Sums of squares for a spin-½ chain with XXX, YYZ, ZYY and X terms

Each site n ∈ ℤ has a spin ½, with Pauli matrices Xₙ, Yₙ, Zₙ, and

H = Σₙ [−XₙXₙ₊₁Xₙ₊₂ + 0.5 (YₙYₙ₊₁Zₙ₊₂ + ZₙYₙ₊₁Yₙ₊₂ + Xₙ)].

Bound the ground-state energy per site, e, by writing H as a constant plus squares.

Bounds are rounded outwards (lower ones down, upper ones up). Gaps come from the printed numbers.

Term by term, e ≥ −2.5. Anticommuting terms do better, with a term shared among its translates where that helps: ((1/6)Y₁Y₂Z₃ + (1/6)Y₂Y₃Z₄ + (1/6)Y₃Y₄Z₅ + 0.5X₃)² = 1/3 and (−X₁X₂X₃ + 0.25Z₁Y₂Y₃ + 0.25Z₃Y₄Y₅)² = 1.125, so e ≥ −√(1/3) − √1.125 ≥ −1.639.

A square A†A has a nonnegative mean, and a Pauli string's lies in [−1, 1]. Write ≃ for equality once summed over translates.
A = Z₃ + Y₁Y₂ − iY₁Z₂ − iX₁X₂Y₃ has A†A = 4 + 2X₂ − 2X₁X₂X₃ + 2Y₁Y₂Z₃ + 2Z₁Y₂Y₃ ≃ 4 + 2X₁ − 2X₁X₂X₃ + 2Y₁Y₂Z₃ + 2Z₁Y₂Y₃.
The summand of H is then ≃ 0.25 A†A − 1 − 0.5 X₁X₂X₃, so e ≥ −1 − 0.5 = −1.5.

A better choice:
B = 1 + X₁ + X₂ + X₁X₂ has B†B = 4 + 4X₁ + 4X₂ + 4X₁X₂ ≃ 4 + 8X₁ + 4X₁X₂.
C = 10 + 2X₂ + X₃ − 8X₁X₂X₃ + 4Y₁Y₂Z₃ + 4Z₁Y₂Y₃ has C†C = 201 + 40X₂ + 20X₃ − 16X₁X₂ + 4X₂X₃ − 160X₁X₂X₃ + 80Y₁Y₂Z₃ + 80Z₁Y₂Y₃ ≃ 201 + 60X₁ − 12X₁X₂ − 160X₁X₂X₃ + 80Y₁Y₂Z₃ + 80Z₁Y₂Y₃.
The summand of H is then ≃ 0.015625 B†B + 0.00625 C†C − 1.31875 + 0.0125 X₁X₂, so e ≥ −1.31875 − 0.0125 = −1.33125.

Matrix-product states of bond dimension χ give e ≤ −1.213 (χ = 2), −1.217 (χ = 4) and −1.218 (χ = 8 to 32). From its unrounded means, the best has ⟨B†B⟩ = 0.0072 and ⟨C†C⟩ = 16.8. With their weights these contribute 0.0001 + 0.105 = 0.1051 to its excess of about 0.113 over −1.33125, and the leftover strings the rest. The best product state found has −1.1667, which puts the correlation energy at about 0.0513. Gaps to −1.218 below are fractions of that.

A semidefinite program finds the best squares built from all strings, of limited length, in a window of sites, with leftover terms of H bounded by their size:

most factors | most sites spanned | window | strings | e ≥ | gap | time
1 | 1 | 4 | 13 | −2.5 | 25× | 0.01 s
1 | 1 | 12 | 37 | −2.5 | 25× | 0.01 s
2 | 2 | 4 | 40 | −1.772 | 11× | 0.02 s
2 | 2 | 10 | 112 | −1.700 | 940% | 0.05 s
2 | 3 | 6 | 100 | −1.303 | 166% | 0.04 s
3 | 3 | 4 | 112 | −1.302 | 164% | 0.03 s
3 | 3 | 6 | 208 | −1.302 | 164% | 0.1 s
2 | 3 | 10 | 184 | −1.288 | 136% | 0.2 s
3 | 3 | 8 | 304 | −1.254 | 70% | 1 s
3 | 3 | 12 | 496 | −1.241 | 45% | 5 s
3 | 4 | 6 | 397 | −1.302 | 164% | 0.5 s
4 | 4 | 6 | 640 | −1.302 | 164% | 2 s

So −1.241 ≤ e ≤ −1.218. The lower bound comes from the row (3, 3, 12), by a separate certificate that is not printed. The row (2, 3, 10) falls from −1.288 to −1.294 when the squares may not use XₙZₙ₊₁ anywhere, −1.294 without ZₙXₙ₊₁, −1.293 without YₙXₙ₊₁, −1.293 without XₙYₙ₊₁, −1.291 without YₙXₙ₊₂, −1.291 without XₙYₙ₊₂, −1.290 without ZₙXₙ₊₂ and −1.290 without XₙZₙ₊₂. Other strings, which it uses no more than these, were not tested.

uncertified mean | best row's optimum | trial state
XₙXₙ₊₁Xₙ₊₂ | 0.912 | 0.947
YₙYₙ₊₁Zₙ₊₂ | −0.173 | −0.113
ZₙYₙ₊₁Yₙ₊₂ | −0.173 | −0.113
Xₙ | −0.310 | −0.318
XₙXₙ₊₁ | −0.376 | −0.363